# Ruling out fractional charges with products of consecutive integers: two N–H σ bonds and two lone pairs of fluoramine with the three bonds at N each 16° out of plane

Fluoramine (FH₂N, SMILES NF), with the three bonds at N each 16° out of plane. Bond lengths in Å: N–H3, N–H4 1.02. We keep 8 electrons in 6 atom-centred combinations of RHF/cc-pVDZ orbitals, and freeze the other 10. They are 1 = sp(N→H3), 2 = s(H3), 3 = sp(N→H4), 4 = s(H4), 5 = p(F), 6 = sp(N). Only h_pp and the Coulomb integrals (pp|qq) are kept, with the mean field of the other repulsion integrals included in h.

H = Σ h_pq E_pq + ½ Σ (pq|rs) (E_pq E_rs − δ_qr E_ps), where E_pq = a†_p↑ a_q↑ + a†_p↓ a_q↓. It is defined by these rounded integrals, in units of 10 millihartree, with h_pq = h_qp and (pq|rs) = (qp|rs) = (rs|pq). Any others are zero.
h11 = −456, h22 = −291, h33 = −456, h44 = −291, h55 = −342, h66 = −415
(11|11) = 96, (11|22) = 53, (11|33) = 73, (11|44) = 39, (11|55) = 34, (11|66) = 67, (22|22) = 78, (22|33) = 39, (22|44) = 27, (22|55) = 25, (22|66) = 39, (33|33) = 96, (33|44) = 53, (33|55) = 34, (33|66) = 67, (44|44) = 78, (44|55) = 25, (44|66) = 39, (55|55) = 91, (55|66) = 33, (66|66) = 74

Proved bounds with decimals are rounded down, and the gaps between bounds come from the printed numbers. Means, estimates and other approximate numbers below are rounded one at a time, so a list of them can miss its exact total in the last digit, and one that shows as zero may just be small. The bounds and gains that are used to compare choices come from unrounded coefficients, so a proof with rounded ones can differ from them. Choices that are combined are tuned again together, so their gains do not simply add.

With no hopping, H depends only on the occupations n_p, which are 0, 1 or 2 and add up to 8:
H = Σ h_pp n_p + ½ Σ (pp|pp) n_p (n_p − 1) + Σ_{p<q} (pp|qq) n_p n_q.
Its lowest value E belongs to the best way of assigning whole electrons to the atoms' orbitals. Finding that is hard in general, and a lower bound that is to stay tight as a real molecule's bonds are pulled apart has to solve a problem of this type. The aim is to prove which assignment is best without listing them all.

## Letting the occupations be any real numbers

Eliminate n6 with the total, and complete the square in each of the others. The weights are all positive, and the constant that is left gives E ≥ −1782.68. All the squares vanish when every orbital has the same potential, as in electronegativity equalization, which happens at
n ≈ (1.51, 0.61, 1.51, 0.61, 2.08, 1.66).

## A good assignment

Rounding these so as to keep their total gives the occupations 111122, with the energy −1767. Now try moving one electron at a time.
From 111122, the best moves change the energy by −2 for 2 → 1, −2 for 4 → 3, 3 for 6 → 1 and 3 for 6 → 3. Take 2 → 1.
From 201122, the best moves change the energy by 2 for 1 → 2, 14 for 1 → 3, 5 for 6 → 2 and 9 for 6 → 3. None of them lowers it, so E ≤ −1769.

## Using that they are integers

Any sum q of occupations, with signs, is an integer, so (q − k)(q − k − 1) ≥ 0 for every integer k. Products of any two of the n_p and 2 − n_p are nonnegative too. We may subtract positive multiples of these from H, so long as its quadratic part stays positive, and complete the squares again. A product can help only if it is negative where the bound is now reached. And if the proof is to be exact, the product must be zero for the best assignment.

So in each round we use the unrounded occupations to evaluate (q − k)(q − k − 1) for every short sum q, with the k that makes it lowest, and every product of two of the n_p and 2 − n_p. Each table below has up to ten of the negative ones, picked to favour those that are short, strongly negative, and zero for our assignment. Rounding their tuned multiples can make the quadratic part negative, so we try five choices of safety margin and number of decimals, and keep the first whose bound rounds up to the highest integer.

## Round 1

With sums of up to four occupations, there are 302 products to choose from.

| product | its value there | gain, if it alone is added (computed) |
| --- | --- | --- |
| (n1 − 1)(n1 − 2) | −0.25 | 3.1 |
| (n3 − 1)(n3 − 2) | −0.25 | 3.1 |
| (n6 − 1)(n6 − 2) | −0.22 | 1.2 |
| n2 (n2 − 1) | −0.24 | 4.0 |
| n4 (n4 − 1) | −0.24 | 4.0 |
| (n1 + n5 − 3)(n1 + n5 − 4) | −0.24 | 1.6 |
| (n1 − n5 + 1)(n1 − n5) | −0.25 | 1.8 |
| (n2 − n5 + 2)(n2 − n5 + 1) | −0.25 | 3.0 |
| (n3 + n5 − 3)(n3 + n5 − 4) | −0.24 | 1.6 |
| (n4 − n5 + 2)(n4 − n5 + 1) | −0.25 | 3.0 |

Each of these is zero for 201122.

Tuning all the multiples together, and leaving out those that add little, subtract
4.5(n1 − 1)(n1 − 2) + 4.5(n3 − 1)(n3 − 2) + 7(n6 − 1)(n6 − 2) + 18.4 n2 (n2 − 1) + 18.4 n4 (n4 − 1)
Completing the squares exactly then gives E ≥ −1770.89.

## Round 2

With the best multiples the quadratic part becomes flat in some directions, so the bound is now reached on a whole line or plane, and what matters is a product's mean over a distribution there. The distribution that the products so far can't rule out has means and variances of about
(1.30, 0.71, 1.30, 0.71, 2.00, 2.00) and (0.21, 0.21, 0.21, 0.21, 0.00, 0.00).

| product | its mean there | gain, if it alone is added (computed) |
| --- | --- | --- |
| (n1 + n3 − 2)(n1 + n3 − 3) | −0.24 | 0.6 |
| (n1 − n4)(n1 − n4 − 1) | −0.24 | 0.9 |
| (n2 + n4 − 1)(n2 + n4 − 2) | −0.24 | 1.4 |
| (n2 − n3 + 1)(n2 − n3) | −0.24 | 0.9 |
| (n1 + n3 + n5 − 4)(n1 + n3 + n5 − 5) | −0.24 | 0.5 |
| (n1 + n3 + n6 − 4)(n1 + n3 + n6 − 5) | −0.24 | 1.8 |
| (n1 + n5 − n4 − 2)(n1 + n5 − n4 − 3) | −0.24 | 0.7 |
| (n2 + n4 + n5 − 3)(n2 + n4 + n5 − 4) | −0.24 | 1.8 |
| (n2 + n4 + n6 − 3)(n2 + n4 + n6 − 4) | −0.24 | 0.5 |
| (n2 + n4 − n5 + 1)(n2 + n4 − n5) | −0.24 | 0.8 |

Each of these is zero for 201122.

Tuning all the multiples together, and leaving out those that add little, subtract in all
4(n1 − 1)(n1 − 2) + 4(n3 − 1)(n3 − 2) + 5(n6 − 1)(n6 − 2) + 18 n2 (n2 − 1) + 18 n4 (n4 − 1) + 8(n2 + n4 + n5 − 3)(n2 + n4 + n5 − 4)
Completing the squares exactly then gives E ≥ −1769.60.

## Result

Every assignment has an integer energy, so the bound can be rounded up. That proves that E = −1769 exactly for this Hamiltonian, and that no assignment is better than 201122. Letting the occupations be any real numbers made the first bound too low by about 137 millihartree.

# The same method for two N–H σ bonds and two lone pairs of fluoramine with the three bonds at N each 32° out of plane

Fluoramine (FH₂N, SMILES NF), with the three bonds at N each 32° out of plane. Bond lengths in Å: N–H3, N–H4 1.02. We keep 8 electrons in 6 atom-centred combinations of RHF/cc-pVDZ orbitals, and freeze the other 10. They are 1 = sp(N→H3), 2 = s(H3), 3 = sp(N→H4), 4 = s(H4), 5 = p(F), 6 = sp(N). Only h_pp and the Coulomb integrals (pp|qq) are kept, with the mean field of the other repulsion integrals included in h.

H = Σ h_pq E_pq + ½ Σ (pq|rs) (E_pq E_rs − δ_qr E_ps), where E_pq = a†_p↑ a_q↑ + a†_p↓ a_q↓. It is defined by these rounded integrals, in units of 10 millihartree, with h_pq = h_qp and (pq|rs) = (qp|rs) = (rs|pq). Any others are zero.
h11 = −456, h22 = −297, h33 = −456, h44 = −297, h55 = −346, h66 = −421
(11|11) = 94, (11|22) = 53, (11|33) = 75, (11|44) = 41, (11|55) = 35, (11|66) = 66, (22|22) = 79, (22|33) = 41, (22|44) = 30, (22|55) = 28, (22|66) = 37, (33|33) = 94, (33|44) = 53, (33|55) = 35, (33|66) = 66, (44|44) = 79, (44|55) = 28, (44|66) = 37, (55|55) = 91, (55|66) = 32, (66|66) = 78

With no hopping, H depends only on the occupations n_p, which are 0, 1 or 2 and add up to 8:
H = Σ h_pp n_p + ½ Σ (pp|pp) n_p (n_p − 1) + Σ_{p<q} (pp|qq) n_p n_q.
Its lowest value E belongs to the best way of assigning whole electrons to the atoms' orbitals.

## Letting the occupations be any real numbers

Eliminate n6 with the total, and complete the square in each of the others. The weights are all positive, and the constant that is left gives E ≥ −1799.44. All the squares vanish when every orbital has the same potential, as in electronegativity equalization, which happens at
n ≈ (1.35, 0.59, 1.35, 0.59, 2.05, 2.07).

## A good assignment

Rounding these so as to keep their total gives the occupations 111122, with the energy −1786. Now try moving one electron at a time.
From 111122, the best moves change the energy by −1 for 2 → 1, 11 for 2 → 3, 11 for 4 → 1 and −1 for 4 → 3. Take 2 → 1.
From 201122, the best moves change the energy by 1 for 1 → 2, 12 for 1 → 3, 12 for 4 → 2 and 17 for 6 → 2. None of them lowers it, so E ≤ −1787.

## Round 1

With sums of up to four occupations, there are 302 products to choose from.

| product | its value there | gain, if it alone is added (computed) |
| --- | --- | --- |
| (n1 − 1)(n1 − 2) | −0.23 | 1.4 |
| (n3 − 1)(n3 − 2) | −0.23 | 1.4 |
| n2 (n2 − 1) | −0.24 | 4.3 |
| n4 (n4 − 1) | −0.24 | 4.3 |
| (n1 + n5 − 3)(n1 + n5 − 4) | −0.24 | 1.5 |
| (n1 + n6 − 3)(n1 + n6 − 4) | −0.24 | 1.7 |
| (n2 + n5 − 2)(n2 + n5 − 3) | −0.23 | 2.7 |
| (n3 + n5 − 3)(n3 + n5 − 4) | −0.24 | 1.5 |
| (n3 + n6 − 3)(n3 + n6 − 4) | −0.24 | 1.7 |
| (n4 + n5 − 2)(n4 + n5 − 3) | −0.23 | 2.7 |

Each of these is zero for 201122.

Tuning all the multiples together, and leaving out those that add little, subtract
21 n2 (n2 − 1) + 18 n4 (n4 − 1) + 4(n3 + n6 − 3)(n3 + n6 − 4)
Completing the squares exactly then gives E ≥ −1789.74.

## Round 2

With the best multiples the quadratic part becomes flat in some directions, so the bound is now reached on a whole line or plane, and what matters is a product's mean over a distribution there. The distribution that the products so far can't rule out has means and variances of about
(1.34, 0.74, 1.21, 0.74, 1.99, 1.98) and (0.14, 0.19, 0.11, 0.19, 0.00, 0.00).

| product | its mean there | gain, if it alone is added (computed) |
| --- | --- | --- |
| (n1 − 1)(n1 − 2) | −0.08 | 0.1 |
| (n1 + n3 − 2)(n1 + n3 − 3) | −0.25 | 1.6 |
| (n1 − n4)(n1 − n4 − 1) | −0.24 | 0.9 |
| (n2 + n4 − 1)(n2 + n4 − 2) | −0.25 | 1.6 |
| (n2 − n3 + 1)(n2 − n3) | −0.24 | 0.9 |
| (n1 + n3 + n5 − 4)(n1 + n3 + n5 − 5) | −0.24 | 1.1 |
| (n1 + n3 + n6 − 4)(n1 + n3 + n6 − 5) | −0.25 | 1.8 |
| (n2 + n4 + n5 − 3)(n2 + n4 + n5 − 4) | −0.25 | 1.8 |
| (n2 + n4 + n6 − 3)(n2 + n4 + n6 − 4) | −0.24 | 1.1 |
| (n2 + n4 − n5 + 1)(n2 + n4 − n5) | −0.25 | 0.9 |

Each of these is zero for 201122.

Tuning all the multiples together, and leaving out those that add little, subtract in all
17 n2 (n2 − 1) + 21 n4 (n4 − 1) + 4(n1 − 1)(n1 − 2) + 5(n1 + n3 − 2)(n1 + n3 − 3) + 5(n2 + n4 + n5 − 3)(n2 + n4 + n5 − 4)
Completing the squares exactly then gives E ≥ −1787.55.

## Result

Every assignment has an integer energy, so the bound can be rounded up. That proves that E = −1787 exactly for this Hamiltonian, and that no assignment is better than 201122. Letting the occupations be any real numbers made the first bound too low by about 124 millihartree.

# The same method for 8 electrons in 7 orbitals of hydroxyacetone

Hydroxyacetone (C₃H₆O₂, SMILES CC(=O)CO, with its heavy atoms numbered from the left). Bond lengths in Å: C1–C2 1.50; C2–O3 1.21; C2–C4 1.52. We keep 8 electrons in 7 atom-centred combinations of RHF/6-31G orbitals, and freeze the other 32. They are 1 = sp(C1→C2), 2 = sp(C2→C1), 3 = p(C2), 4 = p(O3), 5 = p′(O3), 6 = sp(C2→C4), 7 = sp(C4→C2). Only h_pp and the Coulomb integrals (pp|qq) are kept, with the mean field of the other repulsion integrals included in h.

H = Σ h_pq E_pq + ½ Σ (pq|rs) (E_pq E_rs − δ_qr E_ps), where E_pq = a†_p↑ a_q↑ + a†_p↓ a_q↓. It is defined by these rounded integrals, in millihartree, with h_pq = h_qp and (pq|rs) = (qp|rs) = (rs|pq). Any others are zero.
h11 = −2648, h22 = −3680, h33 = −3472, h44 = −3679, h55 = −3677, h66 = −3687, h77 = −2678
(11|11) = 780, (11|22) = 500, (11|33) = 375, (11|44) = 239, (11|55) = 240, (11|66) = 363, (11|77) = 250, (22|22) = 841, (22|33) = 633, (22|44) = 349, (22|55) = 351, (22|66) = 656, (22|77) = 363, (33|33) = 635, (33|44) = 367, (33|55) = 358, (33|66) = 629, (33|77) = 375, (44|44) = 806, (44|55) = 721, (44|66) = 351, (44|77) = 244, (55|55) = 797, (55|66) = 354, (55|77) = 246, (66|66) = 831, (66|77) = 498, (77|77) = 793

With no hopping, H depends only on the occupations n_p, which are 0, 1 or 2 and add up to 8:
H = Σ h_pp n_p + ½ Σ (pp|pp) n_p (n_p − 1) + Σ_{p<q} (pp|qq) n_p n_q.
Its lowest value E belongs to the best way of assigning whole electrons to the atoms' orbitals.

## Letting the occupations be any real numbers

Eliminate n7 with the total, and complete the square in each of the others. The weights are all positive, and the constant that is left gives E ≥ −15715.6. All the squares vanish when every orbital has the same potential, as in electronegativity equalization, which happens at
n ≈ (0.93, 1.05, 0.67, 1.62, 1.69, 1.10, 0.94).

## A good assignment

Rounding these so as to keep their total gives the occupations 1111211, with the energy −15669. Now try moving one electron at a time.
From 1111211, the best moves change the energy by 102 for 2 → 3, 108 for 3 → 2, 97 for 3 → 6 and 8 for 5 → 4. None of them lowers it, so E ≤ −15669.

## Round 1

With sums of up to four occupations, there are 560 products to choose from.

| product | its value there | gain, if it alone is added (computed) |
| --- | --- | --- |
| (n4 − 1)(n4 − 2) | −0.24 | 11 |
| (n5 − 1)(n5 − 2) | −0.21 | 7 |
| n3 (n3 − 1) | −0.22 | 5 |
| (n1 + n3 − 1)(n1 + n3 − 2) | −0.24 | 7 |
| (n1 + n4 − 2)(n1 + n4 − 3) | −0.25 | 12 |
| (n1 + n5 − 2)(n1 + n5 − 3) | −0.23 | 8 |
| (n3 + n5 − 2)(n3 + n5 − 3) | −0.23 | 4 |
| (n3 + n7 − 1)(n3 + n7 − 2) | −0.24 | 7 |
| (n4 + n7 − 2)(n4 + n7 − 3) | −0.25 | 12 |
| (n5 + n7 − 2)(n5 + n7 − 3) | −0.23 | 8 |

Each of these is zero for 1111211.

Tuning all the multiples together, and leaving out those that add little, subtract
20(n1 + n3 − 1)(n1 + n3 − 2) + 32(n1 + n4 − 2)(n1 + n4 − 3) + 19(n3 + n7 − 1)(n3 + n7 − 2) + 32(n4 + n7 − 2)(n4 + n7 − 3)
Completing the squares exactly then gives E ≥ −15692.2.

## Round 2

With the best multiples the quadratic part becomes flat in some directions, so the bound is now reached on a whole line or plane, and what matters is a product's mean over a distribution there. The distribution that the products so far can't rule out has means and variances of about
(0.97, 0.92, 0.90, 1.79, 1.49, 0.97, 0.97) and (0.00, 0.01, 0.14, 0.16, 0.11, 0.01, 0.00).

| product | its mean there | gain, if it alone is added (computed) |
| --- | --- | --- |
| (n5 − 1)(n5 − 2) | −0.14 | 1 |
| (n1 + n5 − 2)(n1 + n5 − 3) | −0.16 | 1 |
| (n2 + n5 − 2)(n2 + n5 − 3) | −0.20 | 2 |
| (n3 + n4 − 2)(n3 + n4 − 3) | −0.21 | 1 |
| (n3 − n5 + 1)(n3 − n5) | −0.24 | 1 |
| (n4 + n5 − 3)(n4 + n5 − 4) | −0.20 | 21 |
| (n5 + n6 − 2)(n5 + n6 − 3) | −0.21 | 1 |
| (n5 + n7 − 2)(n5 + n7 − 3) | −0.16 | 1 |
| (n1 + n3 + n4 − 3)(n1 + n3 + n4 − 4) | −0.22 | 1 |
| (n2 + n5 + n6 − 3)(n2 + n5 + n6 − 4) | −0.23 | 1 |

Each of these is zero for 1111211.

Tuning all the multiples together, and leaving out those that add little, subtract in all
7(n3 + n7 − 1)(n3 + n7 − 2) + 23(n4 + n7 − 2)(n4 + n7 − 3) + 16(n1 + n5 − 2)(n1 + n5 − 3) + 10(n2 + n5 − 2)(n2 + n5 − 3) + 194(n4 + n5 − 3)(n4 + n5 − 4) + 23(n5 + n7 − 2)(n5 + n7 − 3)
Completing the squares exactly then gives E ≥ −15669.1.

## Result

Every assignment has an integer energy, so the bound can be rounded up. That proves that E = −15669 exactly for this Hamiltonian, and that no assignment is better than 1111211. Letting the occupations be any real numbers made the first bound too low by about 47 millihartree.

# The same method for 8 electrons in 7 orbitals of hydroxyacetone with its C2–C4 bond stretched to 1.75 Å

Hydroxyacetone (C₃H₆O₂, SMILES CC(=O)CO, with its heavy atoms numbered from the left), with its C2–C4 bond stretched from 1.52 to 1.75 Å. Bond lengths in Å: C1–C2 1.50; C2–O3 1.21. We keep 8 electrons in 7 atom-centred combinations of RHF/6-31G orbitals, and freeze the other 32. They are 1 = sp(C1→C2), 2 = sp(C2→C1), 3 = p(C2), 4 = p(O3), 5 = p′(O3), 6 = sp(C2→C4), 7 = sp(C4→C2). Only h_pp and the Coulomb integrals (pp|qq) are kept, with the mean field of the other repulsion integrals included in h.

H = Σ h_pq E_pq + ½ Σ (pq|rs) (E_pq E_rs − δ_qr E_ps), where E_pq = a†_p↑ a_q↑ + a†_p↓ a_q↓. It is defined by these rounded integrals, in millihartree, with h_pq = h_qp and (pq|rs) = (qp|rs) = (rs|pq). Any others are zero.
h11 = −2626, h22 = −3624, h33 = −3430, h44 = −3660, h55 = −3653, h66 = −3589, h77 = −2468
(11|11) = 780, (11|22) = 500, (11|33) = 376, (11|44) = 239, (11|55) = 240, (11|66) = 354, (11|77) = 230, (22|22) = 842, (22|33) = 633, (22|44) = 347, (22|55) = 349, (22|66) = 630, (22|77) = 321, (33|33) = 637, (33|44) = 367, (33|55) = 358, (33|66) = 611, (33|77) = 332, (44|44) = 811, (44|55) = 724, (44|66) = 347, (44|77) = 225, (55|55) = 800, (55|66) = 350, (55|77) = 228, (66|66) = 785, (66|77) = 438, (77|77) = 737

With no hopping, H depends only on the occupations n_p, which are 0, 1 or 2 and add up to 8:
H = Σ h_pp n_p + ½ Σ (pp|pp) n_p (n_p − 1) + Σ_{p<q} (pp|qq) n_p n_q.
Its lowest value E belongs to the best way of assigning whole electrons to the atoms' orbitals.

## Letting the occupations be any real numbers

Eliminate n7 with the total, and complete the square in each of the others. The weights are all positive, and the constant that is left gives E ≥ −15502.0. All the squares vanish when every orbital has the same potential, as in electronegativity equalization, which happens at
n ≈ (0.92, 1.04, 0.57, 1.63, 1.64, 1.25, 0.94).

## A good assignment

Rounding these so as to keep their total gives the occupations 1102211, with the energy −15303. Now try moving one electron at a time.
From 1102211, the best moves change the energy by −152 for 4 → 3, −92 for 4 → 6, −148 for 5 → 3 and −100 for 5 → 6. Take 4 → 3.
From 1111211, the best moves change the energy by 104 for 2 → 3, 109 for 3 → 2, 60 for 3 → 6 and 4 for 5 → 4. None of them lowers it, so E ≤ −15455.

## Round 1

With sums of up to four occupations, there are 560 products to choose from.

| product | its value there | gain, if it alone is added (computed) |
| --- | --- | --- |
| (n4 − 1)(n4 − 2) | −0.23 | 10 |
| (n5 − 1)(n5 − 2) | −0.23 | 10 |
| (n6 − 1)(n6 − 2) | −0.19 | 5 |
| n3 (n3 − 1) | −0.25 | 9 |
| (n1 + n3 − 1)(n1 + n3 − 2) | −0.25 | 10 |
| (n1 + n4 − 2)(n1 + n4 − 3) | −0.25 | 12 |
| (n1 + n5 − 2)(n1 + n5 − 3) | −0.25 | 11 |
| (n3 + n7 − 1)(n3 + n7 − 2) | −0.25 | 10 |
| (n4 + n7 − 2)(n4 + n7 − 3) | −0.24 | 11 |
| (n5 + n7 − 2)(n5 + n7 − 3) | −0.24 | 11 |

Each of these is zero for 1111211.

Tuning all the multiples together, and leaving out those that add little, subtract
19(n6 − 1)(n6 − 2) + 35(n1 + n3 − 1)(n1 + n3 − 2) + 48(n1 + n4 − 2)(n1 + n4 − 3) + 28(n1 + n5 − 2)(n1 + n5 − 3)
Completing the squares exactly then gives E ≥ −15471.9.

## Round 2

With the best multiples the quadratic part becomes flat in some directions, so the bound is now reached on a whole line or plane, and what matters is a product's mean over a distribution there. The distribution that the products so far can't rule out has means and variances of about
(0.97, 0.88, 0.96, 1.40, 1.82, 1.02, 0.94) and (0.00, 0.01, 0.07, 0.22, 0.18, 0.02, 0.00).

| product | its mean there | gain, if it alone is added (computed) |
| --- | --- | --- |
| n2 (n2 − 1) | −0.10 | 0 |
| (n2 + n7 − 1)(n2 + n7 − 2) | −0.14 | 1 |
| (n3 + n4 − 2)(n3 + n4 − 3) | −0.19 | 1 |
| (n4 + n5 − 3)(n4 + n5 − 4) | −0.17 | 16 |
| (n1 + n3 + n4 − 3)(n1 + n3 + n4 − 4) | −0.17 | 0 |
| (n2 − n3 − n4 + 2)(n2 − n3 − n4 + 1) | −0.23 | 1 |
| (n2 − n4 − n5 + 3)(n2 − n4 − n5 + 2) | −0.22 | 5 |
| (n3 + n4 − n6 − 1)(n3 + n4 − n6 − 2) | −0.22 | 1 |
| (n3 + n4 − n7 − 1)(n3 + n4 − n7 − 2) | −0.20 | 1 |
| (n4 + n5 − n7 − 2)(n4 + n5 − n7 − 3) | −0.20 | 9 |

Each of these is zero for 1111211.

Tuning all the multiples together, and leaving out those that add little, subtract in all
20(n6 − 1)(n6 − 2) + 20(n1 + n3 − 1)(n1 + n3 − 2) + 30(n1 + n4 − 2)(n1 + n4 − 3) + 47(n1 + n5 − 2)(n1 + n5 − 3) + 134(n4 + n5 − 3)(n4 + n5 − 4) + 21(n2 − n4 − n5 + 3)(n2 − n4 − n5 + 2)
Completing the squares exactly then gives E ≥ −15455.2.

## Result

Every assignment has an integer energy, so the bound can be rounded up. That proves that E = −15455 exactly for this Hamiltonian, and that no assignment is better than 1111211. Letting the occupations be any real numbers made the first bound too low by about 47 millihartree.

# The same method for 8 electrons in 7 orbitals of hydroxyacetone with its C2–C4 bond stretched to 3.45 Å

Hydroxyacetone (C₃H₆O₂, SMILES CC(=O)CO, with its heavy atoms numbered from the left), with its C2–C4 bond stretched from 1.52 to 3.45 Å. Bond lengths in Å: C1–C2 1.50; C2–O3 1.21. We keep 8 electrons in 7 atom-centred combinations of RHF/6-31G orbitals, and freeze the other 32. They are 1 = sp(C1→C2), 2 = sp(C2→C1), 3 = p(C2), 4 = px(O3), 5 = p(O3), 6 = sp(C2→C4), 7 = sp(C4→C2). Only h_pp and the Coulomb integrals (pp|qq) are kept, with the mean field of the other repulsion integrals included in h.

H = Σ h_pq E_pq + ½ Σ (pq|rs) (E_pq E_rs − δ_qr E_ps), where E_pq = a†_p↑ a_q↑ + a†_p↓ a_q↓. It is defined by these rounded integrals, in millihartree, with h_pq = h_qp and (pq|rs) = (qp|rs) = (rs|pq). Any others are zero.
h11 = −2501, h22 = −3391, h33 = −3225, h44 = −3546, h55 = −3542, h66 = −3148, h77 = −1561
(11|11) = 775, (11|22) = 494, (11|33) = 375, (11|44) = 238, (11|55) = 240, (11|66) = 330, (11|77) = 146, (22|22) = 831, (22|33) = 629, (22|44) = 352, (22|55) = 355, (22|66) = 553, (22|77) = 171, (33|33) = 636, (33|44) = 367, (33|55) = 358, (33|66) = 551, (33|77) = 175, (44|44) = 819, (44|55) = 730, (44|66) = 319, (44|77) = 144, (55|55) = 806, (55|66) = 321, (55|77) = 147, (66|66) = 658, (66|77) = 214, (77|77) = 551

With no hopping, H depends only on the occupations n_p, which are 0, 1 or 2 and add up to 8:
H = Σ h_pp n_p + ½ Σ (pp|pp) n_p (n_p − 1) + Σ_{p<q} (pp|qq) n_p n_q.
Its lowest value E belongs to the best way of assigning whole electrons to the atoms' orbitals.

## Letting the occupations be any real numbers

Eliminate n7 with the total, and complete the square in each of the others. The weights are all positive, and the constant that is left gives E ≥ −14359.3. All the squares vanish when every orbital has the same potential, as in electronegativity equalization, which happens at
n ≈ (0.90, 0.93, 0.39, 1.57, 1.61, 1.65, 0.94).

## A good assignment

Rounding these so as to keep their total gives the occupations 1101221, with the energy −14310. Now try moving one electron at a time.
From 1101221, the best moves change the energy by 68 for 2 → 3, −3 for 5 → 4, 152 for 6 → 2 and 20 for 6 → 3. Take 5 → 4.
From 1102121, the best moves change the energy by 80 for 2 → 3, 3 for 4 → 5, 151 for 6 → 2 and 31 for 6 → 3. None of them lowers it, so E ≤ −14313.

## Round 1

With sums of up to four occupations, there are 560 products to choose from.

| product | its value there | gain, if it alone is added (computed) |
| --- | --- | --- |
| (n4 − 1)(n4 − 2) | −0.24 | 14 |
| (n5 − 1)(n5 − 2) | −0.24 | 12 |
| (n6 − 1)(n6 − 2) | −0.23 | 10 |
| n3 (n3 − 1) | −0.24 | 7 |
| (n1 + n4 − 2)(n1 + n4 − 3) | −0.25 | 14 |
| (n1 + n5 − 2)(n1 + n5 − 3) | −0.25 | 15 |
| (n1 + n6 − 2)(n1 + n6 − 3) | −0.25 | 13 |
| (n2 + n4 − 2)(n2 + n4 − 3) | −0.25 | 9 |
| (n2 + n5 − 2)(n2 + n5 − 3) | −0.25 | 9 |
| (n4 + n7 − 2)(n4 + n7 − 3) | −0.25 | 15 |

Each of these is zero for 1102121.

Tuning all the multiples together, and leaving out those that add little, subtract
11 n3 (n3 − 1) + 51(n1 + n6 − 2)(n1 + n6 − 3) + 31(n2 + n4 − 2)(n2 + n4 − 3) + 36(n2 + n5 − 2)(n2 + n5 − 3) + 13(n4 + n7 − 2)(n4 + n7 − 3)
Completing the squares exactly then gives E ≥ −14325.6.

## Round 2

With the best multiples the quadratic part becomes flat in some directions, so the bound is now reached on a whole line or plane, and what matters is a product's mean over a distribution there. The distribution that the products so far can't rule out has means and variances of about
(0.99, 0.94, 0.02, 1.55, 1.64, 1.99, 0.88) and (0.00, 0.01, 0.02, 0.24, 0.24, 0.01, 0.00).

| product | its mean there | gain, if it alone is added (computed) |
| --- | --- | --- |
| n2 (n2 − 1) | −0.05 | 0 |
| n7 (n7 − 1) | −0.11 | 2 |
| (n1 + n7 − 1)(n1 + n7 − 2) | −0.12 | 2 |
| (n2 + n7 − 1)(n2 + n7 − 2) | −0.14 | 0 |
| (n3 + n4 − 1)(n3 + n4 − 2) | −0.12 | 0 |
| (n4 + n5 − 3)(n4 + n5 − 4) | −0.15 | 10 |
| (n6 + n7 − 2)(n6 + n7 − 3) | −0.10 | 2 |
| (n1 + n2 + n7 − 2)(n1 + n2 + n7 − 3) | −0.15 | 2 |
| (n3 + n4 − n6 + 1)(n3 + n4 − n6) | −0.19 | 0 |
| (n4 + n5 − n7 − 2)(n4 + n5 − n7 − 3) | −0.21 | 10 |

Each of these is zero for 1102121.

Tuning all the multiples together, and leaving out those that add little, subtract in all
14 n3 (n3 − 1) + 41(n1 + n6 − 2)(n1 + n6 − 3) + 22(n2 + n4 − 2)(n2 + n4 − 3) + 31(n2 + n5 − 2)(n2 + n5 − 3) + 25(n4 + n7 − 2)(n4 + n7 − 3) + 107(n4 + n5 − 3)(n4 + n5 − 4) + 9(n6 + n7 − 2)(n6 + n7 − 3) + 18(n1 + n2 + n7 − 2)(n1 + n2 + n7 − 3)
Completing the squares exactly then gives E ≥ −14313.7.

## Result

Every assignment has an integer energy, so the bound can be rounded up. That proves that E = −14313 exactly for this Hamiltonian, and that no assignment is better than 1102121. Letting the occupations be any real numbers made the first bound too low by about 46 millihartree.